Seven quantum particles joined as a tree with four leaves: bounds from springs

Seven distinguishable particles of mass 1, except that number 7 has mass 4, move in the two-dimensional continuum at zero total momentum. They are bonded along 12, 14, 15, 23, 36, 37, and H = Σpᵢ²/2mᵢ + Σ_bonds v(r), with ħ = 1. Bound the ground-state energy E for v = √r and v = r^(3/2).

Bounds are rounded outwards (lower ones down, upper ones up), and the constants in their formulas in the safe direction. Percentages come from the printed numbers.

If the kinetic energy is at least Σap², with each p conjugate to its bond, then E is at least the sum of the lowest levels e(a) of ap² + v. The naive split divides each particle's 1/2m equally among its bonds. Any springs kr²/2 on the bonds give a split that wastes nothing: if their ground state has ⟨r²⟩ = D on a bond, then a = kD²/2 and p = Σₗ⟨rₗ·r⟩pₗ/⟨r²⟩ (optimized Hall–Post). In the tables D, a and e are rounded down in turn, and sums count each bond of a row. For k = 1 the normal modes' z = ω² solve (z − 1)(4z⁵ − 41z⁴ + 141z³ − 186z² + 86z − 10) = 0, and are 0.173, 0.605, 1, 1.53, 3.60, 4.35, so Σω = ΣD ≈ 7.41.
bonds | naive a | D | a
12 | 1/6 + 1/4 = 5/12 | 1.242755 | 0.772219
14, 15 | 1/6 + 1/2 = 2/3 | 1.327774 | 0.881491
23 | 1/4 + 1/6 = 5/12 | 1.228756 | 0.754920
36 | 1/6 + 1/2 = 2/3 | 1.319647 | 0.870734
37 | 1/6 + 1/8 = 7/24 | 0.964726 | 0.465348

For v = √r, scaling gives e(a) ≥ 1.51575 a^(1/5). The best springs obey k ∝ 1/D^(3/4), solved by iteration (0.06 s) and rounded.
bond | naive e | e at k = 1 | tuned k | D | a | e
12 | 1.2722 | 1.43938 | 0.75 | 1.43576 | 0.77302 | 1.43967
14 (×2) | 1.3976 | 1.47798 | 0.7 | 1.58475 | 0.87900 | 1.47715
23 | 1.2722 | 1.43287 | 0.77 | 1.39262 | 0.74666 | 1.42972
36 | 1.3976 | 1.47436 | 0.71 | 1.55277 | 0.85593 | 1.46931
37 | 1.1846 | 1.30071 | 1 | 0.98417 | 0.48429 | 1.31113
Summing over bonds gives E ≥ 7.9218 (naive), 8.60328 (k = 1) and 8.60413 (tuned k). Parabolas α + 0.337 kr²/2 that touch v lie above it, so envelope theory gives Σα + Σω ≤ 5.6159 + 6.4545 × √0.337, and E ≤ 9.3629. A Gaussian with variances sD has ⟨H⟩ ≤ 1.6137/s + 7.0466 s^(1/4), so E ≤ 8.6551 at s = 0.932. Write it as exp(−ρ²/4s). Any function of this hyperradius ρ sees at most −0.53790∇² + 3.8465 √ρ in 12 dimensions, the operator that reproduces those terms, so E ≤ 8.6435. On a tree, a product of two-body ground states has no cross terms, so E ≤ 5 e(1) + e(5/8) ≤ 8.9586, as e(1) ≤ 1.51576.
Thus 8.60413 ≤ E ≤ 8.6435. Relative to the best upper bound, the three splits fall short by 8.3%, 0.47% and 0.46%, and the envelope misses by 8.3%. Tuning the springs closes 2% of the gap left at k = 1.

For v = r^(3/2), scaling gives e(a) ≥ 1.88446 a^(3/7). The best springs obey k ∝ 1/D^(1/4), solved by iteration (0.06 s) and rounded.
bond | naive e | e at k = 1 | tuned k | D | a | e
12 | 1.294 | 1.68684 | 0.93 | 1.288859 | 0.772438 | 1.68705
14 (×2) | 1.583 | 1.78529 | 0.91 | 1.391276 | 0.880720 | 1.78462
23 | 1.294 | 1.67054 | 0.94 | 1.266105 | 0.753420 | 1.66912
36 | 1.583 | 1.77592 | 0.92 | 1.373053 | 0.867226 | 1.77285
37 | 1.111 | 1.35770 | 1 | 0.969498 | 0.469963 | 1.36346
Summing over bonds gives E ≥ 8.448 (naive), 10.06158 (k = 1) and 10.06172 (tuned k). Parabolas α + 1.6 kr²/2 that touch v lie above it, so envelope theory gives Σα + Σω ≤ 1.522 + 7.154 × √1.6, and E ≤ 10.572. A Gaussian with variances sD has ⟨H⟩ ≤ 1.78841/s + 11.1455 s^(3/4), so E ≤ 10.0723 at s = 0.414. Functions of its hyperradius see at most −0.596137∇² + 1.75550 ρ^(3/2) in 12 dimensions, so E ≤ 10.0696. On a tree, a product of two-body ground states has no cross terms, so E ≤ 5 e(1) + e(5/8) ≤ 10.9631, as e(1) ≤ 1.88447.
Thus 10.06172 ≤ E ≤ 10.0696. Relative to the best upper bound, the three splits fall short by 16%, 0.080% and 0.078%, and the envelope misses by 5.0%. Tuning the springs closes 2% of the gap left at k = 1.